Ground-state bootstrap of a Kerr oscillator with one- and two-photon driving

A bosonic mode a has, with no cut-off on the number of quanta,
  H = a†²a² − 6a†a − 3(a† + a) + 2(a†² + a²).
Bound its lowest eigenvalue E₀ on both sides.

Bounds, including derived ones, are rounded outwards (lower ones down, upper ones up). Widths and growth factors come from the printed numbers, and keep two significant digits.

Means are taken in a ground state, averaged over complex conjugation, so they are real. The equation of motion is
  [a, H] = 2a†a² + 4a† − 6a − 3
For y(m, n) = ⟨a†ᵐaⁿ⟩, stationarity is the recursion
  2(m − n) y(m + 1, n + 1) − 4n y(m + 1, n − 1) + (m − n)(m + n − 7) y(m, n) + 4m y(m − 1, n + 1) + 3n y(m, n − 1) − 3m y(m − 1, n) − 2n(n − 1) y(m, n − 2) + 2m(m − 1) y(m − 2, n) = 0
Some of its first cases, as ⟨[O, H]⟩ = 0, are
  O = a: 2⟨a†a²⟩ − 2⟨a⟩ − 3 = 0
  O = a²: 4⟨a†a³⟩ − 10⟨a²⟩ + 8⟨a†a⟩ − 6⟨a⟩ + 4 = 0
  O = a†a²: 2⟨a†²a³⟩ − 4⟨a³⟩ + 4⟨a†a²⟩ + 3⟨a²⟩ − 6⟨a†a⟩ + 4⟨a⟩ = 0
  O = a³: 6⟨a†a⁴⟩ − 12⟨a³⟩ + 12⟨a†a²⟩ − 9⟨a²⟩ + 12⟨a⟩ = 0
No operator lowers the ground energy, so ⟨O†[H, O]⟩ ≥ 0:
  O = a: −2⟨a†²a²⟩ − 4⟨a²⟩ + 6⟨a†a⟩ + 3⟨a⟩ ≥ 0
  O = a†: 2⟨a†²a²⟩ + 4⟨a²⟩ − 2⟨a†a⟩ − 3⟨a⟩ − 6 ≥ 0
  O = a†a: −8⟨a²⟩ + 3⟨a⟩ ≥ 0
  O = a²: −4⟨a†³a³⟩ − 8⟨a†a³⟩ + 10⟨a†²a²⟩ + 6⟨a†a²⟩ − 4⟨a²⟩ ≥ 0
  O = a†²: 4⟨a†³a³⟩ + 8⟨a†a³⟩ + 14⟨a†²a²⟩ − 6⟨a†a²⟩ + 20⟨a²⟩ − 16⟨a†a⟩ − 12⟨a⟩ − 20 ≥ 0

For a short certificate, H equals −27.47 + v†Gv, where the positive pivots of G's Gaussian elimination show that it is a sum of squares:
  v = (a², a†a, a†², a, a†, 1), G = [0.26952, −0.1808, 0, −0.2688, −0.0424, 2.288; −0.1808, 0.6707, 0.1808, 0.30927, −0.02323, −3.614; 0, 0.1808, 0.05978, 0.0424, −0.01724, −0.683; −0.2688, 0.30927, 0.0424, 0.30281, 0.0334, −2.774; −0.0424, −0.02323, −0.01724, 0.0334, 0.01537, −0.16829; 2.288, −3.614, −0.683, −2.774, −0.16829, 27.33507], pivots ≈ 0.27, 0.55, 2.8×10⁻⁴, 0.0045, 0.0013, 0.035
So E₀ ≥ −27.47.

By themselves, squares O†O with O above degree 2 add nothing, since their leading terms can't cancel. They count in the rows that impose both ⟨O†O⟩ ≥ 0 and ⟨O†[H, O]⟩ ≥ 0. The table has the least and greatest ⟨H⟩ that the constraints allow, for all O up to a degree, from exactly checked semidefinite duals. The width between them is relative to 0.860, the best upper bound's gain over the best coherent state, whose energy is about −26.125.

constraints | free moments | lower | upper | width | seconds
squares only | 8 | −27.415 | none | — | 0.009
both, degree 2 | 7 | −27.352 | −18.727 | 10 | 0.03
both, degree 3 | 10 | −27.054 | −24.407 | 3.1 | 0.05
both, degree 4 | 13 | −26.98620 | −26.947 | 0.046 | 0.08
both, degree 5 | 16 | −26.98519615 | −26.9805 | 0.0055 | 0.1
both, degree 6 | 19 | −26.985195919 | −26.9811 | 0.0048 | 0.2
both, degree 7 | 22 | −26.985195919 | −26.985195918 | 1.2×10⁻⁹ | 0.6

A trial state with 70 oscillator states gives E₀ ≤ −26.985195918. With constraints left out at degree 5, each bound's distance from the opposite end of the best interval, [−26.985195919, −26.985195918], grows by the factor in brackets:

restriction | lower | upper
O above degree 2 only annihilates | −27.079 (×4.0×10⁵) | −26.558 (×91)
O above degree 2 has at most one creation operator | −26.9892 (×17000) | −26.946 (×8.3)
⟨O†[H, O]⟩ ≥ 0 only to degree 4, stationarity kept | −26.9851973 (×6.0) | −26.9756 (×2.0)
⟨O†O⟩ only to degree 4 | −26.985221 (×110) | −26.9798 (×1.1)

With ⟨H⟩ at most the trial state's energy, the constraints bound other means, beside uncertified values.

mean of | certified at degree 5 | an optimum with squares only
a†a | [5.18662, 5.18663] | 5.19
a†²a² | [24.75020, 24.75021] | 24.38
a† + a | [0.82414, 0.82415] | 0.90
a†² + a² | [−9.07160, −9.07159] | −8.96

The best coherent state, rounded to a = 0.4 + 2.2i, gives E₀ ≤ −26.120. The ratio ⟨a†²a²⟩/⟨a†a⟩² is in [0.9200, 0.9201], so the number distribution is narrower than Poisson's.